Certified correlations of the spin-½ Heisenberg cross-coupled ladder with four-spin exchange

Each cell n ∈ ℤ has spins aₙ and bₙ of length ½ (ħ = 1), and

H = Σₙ [aₙ·aₙ₊₁ + bₙ·bₙ₊₁ + aₙ·bₙ + aₙ·bₙ₊₁ + bₙ·aₙ₊₁ − 4 (aₙ·bₙ)(aₙ₊₁·bₙ₊₁)].

Bound the mean of O = aₙ·aₙ₊₁, averaged over n, in every ground state, and then other correlations.

Bounds, including those on probabilities, are rounded outwards (lower ones down, upper ones up). Widths and probabilities come from the printed bounds.

The spectrum of O runs from −0.75 to 0.25. A matrix-product state of bond dimension χ = 2 has energy at most U = −2.999999 per cell. A ground state of H is a trial state for H + tΣₙO, so if that operator's energy is at least L(t), then t⟨O⟩ ≥ L(t) − U.

For t = 0.25, that operator is the sum of the translates of

K = 1.12 a₁·a₂ + 0.13 a₂·a₃ + b₁·b₂ − 2.94 a₁·b₁ + 3.94 a₂·b₂ + a₁·b₂ + 1.1 b₁·a₂ − 0.1 b₂·a₃ − 4 (a₁·b₁)(a₂·b₂).

The sectors of K begin at −3.002 for total spin ½, −2.949 for 3/2 and 1.0625 for 5/2. So ⟨O⟩ ≥ (−3.002 + 2.999999)/0.25 ≥ −0.009.

For t = −0.25, take

K = 0.9 a₁·a₂ − 0.15 a₂·a₃ + b₁·b₂ − 2.95 a₁·b₁ + 3.95 a₂·b₂ + a₁·b₂ + 0.95 b₁·a₂ + 0.05 b₂·a₃ − 4 (a₁·b₁)(a₂·b₂).

The sectors of K begin at −3.002 for total spin ½, −2.955 for 3/2 and 0.9375 for 5/2. So ⟨O⟩ ≤ (−3.002 + 2.999999)/(−0.25) ≤ 0.009.

Averaged over translations, any state's density matrix on the consecutive sites b₁, a₂, b₂, a₃, b₃, a₄, b₄, a₅, b₅, a₆ (written b₁…a₆) has equal marginals on its first and last eight spins. Minimizing the energy over all such matrices, at round values of t picked with hindsight from the optimization below, gives:

t | L(t) | ⟨O⟩
−0.02 | −3.0000094 | ≤ 0.00052
−0.01 | −3.0000024 | ≤ 0.00034
−0.005 | −3.0000006 | ≤ 0.00032
0.005 | −3.0000006 | ≥ −0.00032
0.01 | −3.0000024 | ≥ −0.00034
0.02 | −3.0000094 | ≥ −0.00052

With t optimized for each side (in places only coarsely), and shown rounded, the interval closes as follows. Each row rests on separate certificates, which are not printed, or keeps a smaller cluster's bound where that is better. Widths are fractions of the operator's spectral range.

best cluster tried of each length, by L(0) | L(0) | best t found (lower, upper) | ⟨O⟩ | width | time
a₁…b₂ | −3.000001 | 0.0026, −0.0026 | −0.0009 to 0.0009 | 0.18% | 0.2 s
a₁…a₃ | −3.000001 | 0.0053, −0.0107 | −0.00034 to 0.00040 | 0.074% | 0.2 s
a₁…b₃ | −3.000001 | 0.0053, −0.0053 | −0.00033 to 0.00035 | 0.068% | 0.3 s
a₁…a₄ | −3.000001 | 0.0053, −0.0053 | −0.00032 to 0.00033 | 0.065% | 0.5 s
a₁…b₄ | −3.000001 | 0.0053, −0.0053 | −0.00032 to 0.00033 (valid, but perhaps not optimal) | 0.065% | 0.5 s
a₁…a₅ | −3.000001 | 0.0053, −0.0053 | −0.00032 to 0.00033 | 0.065% | 1 s
b₁…a₆ | −3.000001 | 0.0073, −0.0079 | −0.00031 to 0.00032 | 0.063% | 6 s

Without any U, b₁…a₆ allows −0.468 to 0.25; with U = −0.99999 (χ = 1), −0.468 to 0.25.

The same method bounds other means. The last two columns, from the density matrix that gives L(0) and from the trial state, are uncertified.

operator | spectral range | proved on b₁…a₆ | width | at L(0) | trial state
aₙ·aₙ₊₁ | 1 | −0.00031 to 0.00032 | 0.063% | −0.00001 | 0.00000
aₙ·bₙ | 1 | −0.75 to −0.74999 | 0.0010% | −0.75000 | −0.75000
(aₙ·bₙ)(aₙ₊₁·bₙ₊₁) | 0.75 | 0.56249 to 0.5625 | 0.0013% | 0.56250 | 0.56250

These averages over n have consequences. The spins aₙ and bₙ are entangled for at least some n, as −0.74999 < −0.25, the limit for separable states, and form a singlet with mean probability 99.9 to 100.0%. The sign of ⟨aₙ·aₙ₊₁⟩ stays open.